Intermediate Hamiltonians for a spiked oscillator

In the continuum in three dimensions, H = −∇² + V(r) (ħ = 1, mass ½), with V(r) = r² + 1/√r. Bound the lowest level E with ℓ = 2 and with ℓ = 3, by splitting off a solvable harmonic Hamiltonian H₀ and projecting the rest on N functions. Errors, in brackets, are relative to the kinetic energy.

Bounds are rounded outwards (lower ones down, upper ones up). Errors come from the printed numbers.

Write H = H₀ + W with W > 0. By Cauchy–Schwarz, W ≥ Σ|i⟩(B⁻¹)ᵢⱼ⟨j| for any N functions, where Bᵢⱼ = ⟨i|1/W|j⟩. Bazley takes H₀'s lowest eigenstates, so the levels are bounded below by those of an N×N matrix, but capped at the first level of H₀ that is left out. Ritz's upper bound uses ⟨i|W|j⟩ in place of B⁻¹. Integrals and eigenvalues are enclosed in interval arithmetic, and errors are measured from the middle of a validated node count's interval. The tables give that matrix's lowest eigenvalue, the cap, and the resulting bounds.

For ℓ = 2, 7.76416590 < E < 7.76416591, with a kinetic energy near 3.41, and the next level is between 11.724162 and 11.724163, with a kinetic energy near 5.41. The base potential r² leaves W = 1/√r. H₀'s levels begin 7, 11 and 15, and its first two reduced radial functions are r³e^(−r²/2) and (1 − 2r²/7)r³e^(−r²/2). In the first, ⟨1/W⟩ ≈ 1.330882, whose inverse 0.751381 replaces ⟨W⟩ ≈ 0.767074. For N = 2, with normalized functions, B ≈ [[1.330882, −0.1778466], [−0.1778466, 1.449711]] and B⁻¹ ≈ [[0.7639044, 0.09371372], [0.09371372, 0.7012892]].
N | matrix's lowest | cap | lower | Ritz | lower, next level
1 | 7.7514 | 11 | 7.751 (0.39%) | 7.7671 (0.086%) | 11.00 (13%)
2 | 7.76168 | 15 | 7.7616 (0.075%) | 7.76443 (0.0077%) | 11.703 (0.39%)
3 | 7.763295 | 19 | 7.76329 (0.026%) | 7.764226 (0.0018%) | 11.7191 (0.094%)
4 | 7.763768 | 23 | 7.76376 (0.012%) | 7.764187 (0.00062%) | 11.7221 (0.038%)
6 | 7.764040 | 31 | 7.76404 (0.0037%) | 7.7641705 (0.00013%) | 11.72360 (0.010%)

Lowering the base to r² − 6 makes W more nearly constant, but lowers the caps. In its lowest state, ⟨1/W⟩ ≈ 0.1478168, whose inverse 6.76513 replaces ⟨W⟩ ≈ 6.76707. For N = 2, with normalized functions, B ≈ [[0.14781681, −0.0022290852], [−0.0022290852, 0.14877882]] and B⁻¹ ≈ [[6.766659, 0.1013818], [0.1013818, 6.722906]].
N | matrix's lowest | cap | lower | Ritz | lower, next level
1 | 7.765130 | 5 | 5.00 (81%) | 7.7671 (0.086%) | 5.00 (124%)
2 | 7.764063 | 9 | 7.76406 (0.0031%) | 7.76443 (0.0077%) | 9.00 (50%)
3 | 7.76409798 | 13 | 7.764097 (0.0020%) | 7.764226 (0.0018%) | 11.72393 (0.0043%)
4 | 7.7641271 | 17 | 7.764127 (0.0011%) | 7.764187 (0.00062%) | 11.72400 (0.0030%)
6 | 7.7641508 | 25 | 7.764150 (0.00047%) | 7.7641705 (0.00013%) | 11.724099 (0.0012%)
The cap sets the lower bound on E at N = 1.
The lowered base gives the better lower bound on E at N = 2, 3, 4 and 6.

For ℓ = 3, 9.71037452 < E < 9.71037453, with a kinetic energy near 4.41, and the next level is between 13.681276 and 13.681277, with a kinetic energy near 6.42. With the base r², H₀'s levels begin 9, 13 and 17, and its first two reduced radial functions are r⁴e^(−r²/2) and (1 − 2r²/9)r⁴e^(−r²/2). In the first, ⟨1/W⟩ ≈ 1.425945, whose inverse 0.701289 replaces ⟨W⟩ ≈ 0.712283. For N = 2, with normalized functions, B ≈ [[1.425945, −0.1680492], [−0.1680492, 1.524969]] and B⁻¹ ≈ [[0.710517, 0.0782978], [0.0782978, 0.664379]].
N | matrix's lowest | cap | lower | Ritz | lower, next level
1 | 9.70129 | 13 | 9.7012 (0.21%) | 9.7123 (0.044%) | 13.00 (11%)
2 | 9.70897 | 17 | 9.7089 (0.033%) | 9.71051 (0.0031%) | 13.665 (0.25%)
3 | 9.709966 | 21 | 9.70996 (0.0094%) | 9.710401 (0.00060%) | 13.6781 (0.049%)
4 | 9.710215 | 25 | 9.71021 (0.0037%) | 9.7103822 (0.00017%) | 13.6802 (0.017%)
6 | 9.7103356 | 33 | 9.710335 (0.00090%) | 9.7103759 (0.000031%) | 13.68105 (0.0035%)

Lowering the base to r² − 6 makes W more nearly constant, but lowers the caps. In its lowest state, ⟨1/W⟩ ≈ 0.14900831, whose inverse 6.711035 replaces ⟨W⟩ ≈ 6.71228. For N = 2, with normalized functions, B ≈ [[0.149008308, −0.00185768476], [−0.00185768476, 0.149712019]] and B⁻¹ ≈ [[6.7120735, 0.083286010], [0.083286010, 6.6805239]].
N | matrix's lowest | cap | lower | Ritz | lower, next level
1 | 9.711035 | 7 | 7.00 (61%) | 9.7123 (0.044%) | 7.00 (104%)
2 | 9.7103263 | 11 | 9.710326 (0.0011%) | 9.71051 (0.0031%) | 11.00 (42%)
3 | 9.7103469 | 15 | 9.710346 (0.00065%) | 9.710401 (0.00060%) | 13.68116 (0.0018%)
4 | 9.71036095 | 19 | 9.710360 (0.00033%) | 9.7103822 (0.00017%) | 13.681203 (0.0011%)
6 | 9.71037042 | 27 | 9.7103704 (0.000094%) | 9.7103759 (0.000031%) | 13.681254 (0.00035%)
The cap sets the lower bound on E at N = 1.
The lowered base gives the better lower bound on E at N = 2, 3, 4 and 6.